A donor in a parabolic wire

The confinement has ω_x = 0.5 and ω_y = 2. In effective atomic units and without spin, H = ½p² + 0.125x² + 2y² − 1/r. Enclose E, the lowest level with even parity under x → −x, even parity under y → −y and even parity under z → −z, in the 3D continuum.

Bounds, including intermediate ones, are rounded outwards (lower ones down, upper ones up), and each ε up to which W ≥ 0 is proved is rounded down. Gaps and percentages come from the printed numbers.

Expanded, H = H₀ − 1/r with H₀ = ½p² + 0.125x² + 2y². Its normal modes have Ω = 0.5 along x; Ω = 2 along y, and motion along z is free. So its spectrum in the sector starts at E₀ = 1.25.

Dropping the harmonic terms leaves the Coulomb level n = 1, so E ≥ −1/2. Giving 0.335p² to the attraction puts its level n = 1 at −0.5/0.67. Then H₀ − 0.335p² starts at 1.25·√0.33 ≥ 0.718. Together, E ≥ −0.029. From above, the trial function e^(−λr) with nℓ, abs(m) = 1s, 0 has ⟨H⟩ = 0.5λ² − λ + 2.125/λ², and λ = 1.8 gives E ≤ 0.476.

To prove E ≥ ε, show that H − ε has no negative eigenvalue. For a share t of the kinetic energy, write H − ε = [t(p² + λ²)/2 − 1/r] + W. The bracket is diagonal in the Sturmians, which are Coulomb functions with the common exponent λ and ⟨1/r⟩ = 1. Its entries are tλn − 1, with n = radial nodes + ℓ + 1, so only the first few are negative. If W ≥ 0, then W ≥ WP(PWP)⁻¹PW for any projector P (Aronszajn), and with P on a few Sturmians that leaves a finite matrix. For one function φ, with w = ⟨s, Wφ⟩ on each Sturmian s, the determinant changes sign, so that one negative eigenvalue is lifted, if ⟨φ, Wφ⟩ + Σw²/(tλn − 1) < 0. Sturmians left out of a table have w = 0.

Take t = 0.36, λ = 2.2 and ε = 0.128. Then H₀ − 0.18p² starts at 1.25·√0.64 ≥ 1.0000. That is at least ε + tλ²/2 = 0.9992, so W ≥ 0. For the single Sturmian φ with nℓ, abs(m) = 1s, 0,
  Wφ = [1.408/r − 2.548 + 0.125x² + 2y²]φ.
The table has each operator's element between s and φ at λ = 1. By scaling, w is their sum with the weights −2.548/2.2 ≈ −1.1582, 0.125/2.2³ ≈ 0.011739 and 2/2.2³ ≈ 0.18783, plus 1.408 for s = φ.
s (nℓ, abs(m)) | overlap | x² | y² | w | tλn − 1 | w²/(tλn − 1)
1s, 0 | 1 | 1 | 1 | 0.4494 | −0.208 | −0.9710
2s, 0 | −√2/2 | −3√2/2 | −3√2/2 | 0.3956 | 0.584 | 0.2680
3s, 0 | 0 | √3 | √3 | 0.3457 | 1.376 | 0.08685
3d, 2 | 0 | 3√2/2 | −3√2/2 | −0.3735 | 1.376 | 0.1014
3d, 0 | 0 | −√6/2 | −√6/2 | −0.2444 | 1.376 | 0.04341
4s, 0 | 0 | −1/2 | −1/2 | −0.09978 | 2.168 | 0.004592
4d, 2 | 0 | −√3/2 | √3/2 | 0.1525 | 2.168 | 0.01073
4d, 0 | 0 | 1/2 | 1/2 | 0.09978 | 2.168 | 0.004592
The last column and ⟨φ, Wφ⟩ = 0.4494 add up to −0.0020 < 0. That lifts the bracket's only negative entry, so E ≥ 0.128.

Now P takes all Sturmians with n ≤ N. The upper bound is Rayleigh–Ritz's in the same shells, with its own λ, and both are checked in interval arithmetic.
N | functions | λ | t | lower | upper | gap/binding | seconds, given λ
1 | 1 | 2.1 | 0.385 | 0.129 | 0.48 | 0.34 | 0.03
2 | 2 | 3 | 0.214 | 0.140 | 0.39 | 0.24 | 0.03
3 | 5 | 2.4 | 0.297 | 0.191 | 0.248 | 0.055 | 0.03
5 | 14 | 3 | 0.2 | 0.2078 | 0.2216 | 0.013 | 0.02
7 | 30 | 3 | 0.2 | 0.2157 | 0.21778 | 0.0020 | 0.02
10 | 70 | 3 | 0.2 | 0.21686 | 0.21717 | 3.0e-4 | 0.04
14 | 168 | 3 | 0.2 | 0.217043 | 0.2170624 | 1.9e-5 | 0.1
20 | 440 | 4 | 0.119 | 0.21705763 | 0.21705801 | 3.7e-7 | 1
The binding energy obeys 1.03294199 ≤ E₀ − E ≤ 1.03294237, and relative gaps use its lower end. The earlier lower bounds fall short of the best upper one by 69% (free atom), 24% (shared kinetic energy) and 8.6% (one-function projection). For a host like InP (mass 0.08, permittivity 12.5) the energy unit is 13.9 meV, so this level lies about 14.4 meV below E₀.

Perturbation theory from −1/2 adds 2.125 at first order, and −12427/768 (ℓ = 0) and −1205/96 (ℓ = 2) at second order. Its total, −27.1, is below the best lower bound by 2640% of the binding energy.

Keeping only the lowest angular momenta, at N = 14 and the same λ, with t searched afresh:
max ℓ | its weight in ψ at N = 20 (uncertified) | lower | upper
0 | 0.9445 | 0.161 | 0.37
2 | 0.0509 | 0.206 | 0.236
4 | 0.0041 | 0.2143 | 0.2200
6 | 4.4e-4 | 0.21643 | 0.21757
8 | 5.7e-5 | 0.21691 | 0.217153

At N = 14 and λ = 3, a small t leaves more Sturmians with tλn < 1, and a large t makes W ≥ 0 fail sooner:
t | 1/(tλ) | W ≥ 0 is proved up to ε = | lower
0.02 | 16.7 | 1.147 | none found
0.05 | 6.67 | 0.993 | 0.21686
0.1 | 3.33 | 0.735 | 0.216998
0.2 | 1.67 | 0.218 | 0.217043
0.4 | 0.833 | −0.832 | −0.84

The best Ritz function's moments (uncertified), with the first trial's in brackets, are ⟨1/r⟩ ≈ 1.45 (1.80), ⟨x²⟩ ≈ 0.454 (0.309), ⟨y²⟩ ≈ 0.208 (0.309) and ⟨z²⟩ ≈ 0.572 (0.309).

Other levels, bounded the same way:
sector | level | lower | upper | level − E ≥ | ≤
even in x, even in y, odd in z | 1 | 0.9538 | 0.9595 | 0.7367 | 0.7425
odd in x, even in y, even in z | 1 | 1.2383 | 1.2386 | 1.0212 | 1.0216

Varying a factor on the confining frequencies:
factor | E₀ | binding at least | at most
0.3 | 0.375 | 0.7480 | 0.7481
0.7 | 0.875 | 0.9316 | 0.9317
1 | 1.25 | 1.0329 | 1.0330
1.4 | 1.75 | 1.1435 | 1.1436